Diffusion coefficient of an exclusion process with neighbour-dependent hopping

Each site of an infinite chain is empty (0) or holds a particle (1). Strings of adjacent sites change at these rates:
0100 ⇌ 0010: 2 both ways
0101 ⇌ 0011: 2 both ways
1100 ⇌ 1010: 4 both ways
1101 ⇌ 1011: 1 both ways
In equilibrium the sites are independent, and 0, 1 have probabilities 1/4, 3/4. Particles are conserved, so there is no gap: if nothing else is conserved, hydrodynamics predicts that a wave of small wave number k relaxes at the rate Dk². Bound the Green–Kubo coefficient D.

Bounds are rounded outwards (lower ones down, upper ones up). Percentages come from the printed bounds, and the one after “at least” is rounded down.

The density is 3/4, and the particle number's variance per site is χ = 3/16. By the Varadhan–Spohn formula, Dχ is the infimum of ΣPc(d + δG)². The sum is over the forward moves, of probability P, rate c and particle displacement d, and δG is the change in any weighted count G of local patterns. G = 0 gives Dχ ≤ (3/256)(2) + (9/256)(2) + (9/256)(4) + (27/256) = 87/256, so D ≤ 29/16.

Upper bounds. Let N count a pattern, with * for any site. Scaling one count optimally removes b²/A, where b = ΣPc·d·δG and A = ΣPc·δG². For G = N(11), the flux Pc splits by (d, δG) as (1, −1): 9/64, (1, 0): 33/256, (1, 1): 9/128. The best distinct gains from a pattern of up to 4 sites that contains no 0, alone or less its mirror image:
G | b | A | D ≤
N(11) | −9/128 | 27/128 | 1.688
N(1*1) | 9/128 | 693/2048 | 1.735
N(111) | −27/512 | 405/2048 | 1.738
N(11*1) | 81/4096 | 891/8192 | 1.794
N(1111) | −81/2048 | 0.1706 | 1.764
N(1*11) − N(11*1) | −81/2048 | 0.1491 | 1.757
Together, N(11) and N(1*11) − N(11*1) have A = [[6912,864], [864,4887]]/32768 and b = (−9/128, −81/2048). The weights −A⁻¹b = (163/531, 112/531) remove b·A⁻¹b, and give D ≤ 1.653.

Lower bounds. Take other reversible rates a, of either sign, on the same moves, such that forward minus backward rates in a window equal h(window less its last site) − h(window less its first). Then ΣPa·δG = 0 for every G, and Cauchy–Schwarz gives Dχ ≥ (ΣPad)²/Σ(Pa²/c).
With each rule padded to 4 sites, take a = 3 for 0100→0010, 2 for 0101→0011, 2 for 1100→1010, 1 for 1101→1011. Then h = 3[*1*] − [*11] + [1*1] − [11*], where brackets test a pattern. So Dχ ≥ (9/32)²/(135/512), and D ≥ 8/5.
With each rule padded to 6 sites, take a = 5 for 001000→000100, 7 for 001001→000101, 7 for 101000→100100, 9 for 101001→100101, 5 for 001010→000110, 5 for 001011→000111, 7 for 101010→100110, 7 for 101011→100111, 5 for 011000→010100, 7 for 011001→010101, 5 for 111000→110100, 7 for 111001→110101, 3 for 011010→010110, 3 for 011011→010111, 3 for 111010→110110, 3 for 111011→110111. Then h = 5[**1**] + 2[**1*1] − 2[**111] − 2[*1**1] + 2[*1*1*] + 2[*1*11] − 2[*111*] − 2[1**1*] + 2[1*1**] + 2[11*1*] − 2[111**]. So Dχ ≥ (111/128)²/(1263/512), and D ≥ 1.625.

Optimizing over all patterns, or all such rates, within a window:
sites | independent choices of a | D ≥ | D ≤ | seconds
2 | – | – | 1.688 | <0.01
3 | – | – | 1.688 | <0.01
4 | 2 | 1.600 | 1.6517 | <0.01
5 | – | – | 1.65080 | 0.07
6 | 4 | 1.628 | 1.65032 | 0.03
7 | – | – | 1.65028 | 0.2
8 | 10 | 1.6490 | 1.65026 | 0.6
10 | 32 | 1.65005 | – | 1

So 1.65005 ≤ D ≤ 1.65026, a width of 0.013% of the upper bound. The uncorrelated estimate G = 0 is too high by at least 9.8%. With the same rates at other densities (a on 8 sites, G on 7):
density | bound from G = 0 | D ≥ | D ≤
1/4 | 2.313 | 2.145 | 2.148
1/2 | 2.250 | 2.012 | 2.016
9/10 | 1.370 | 1.301 | 1.302
27/28 | 1.140 | 1.114 | 1.115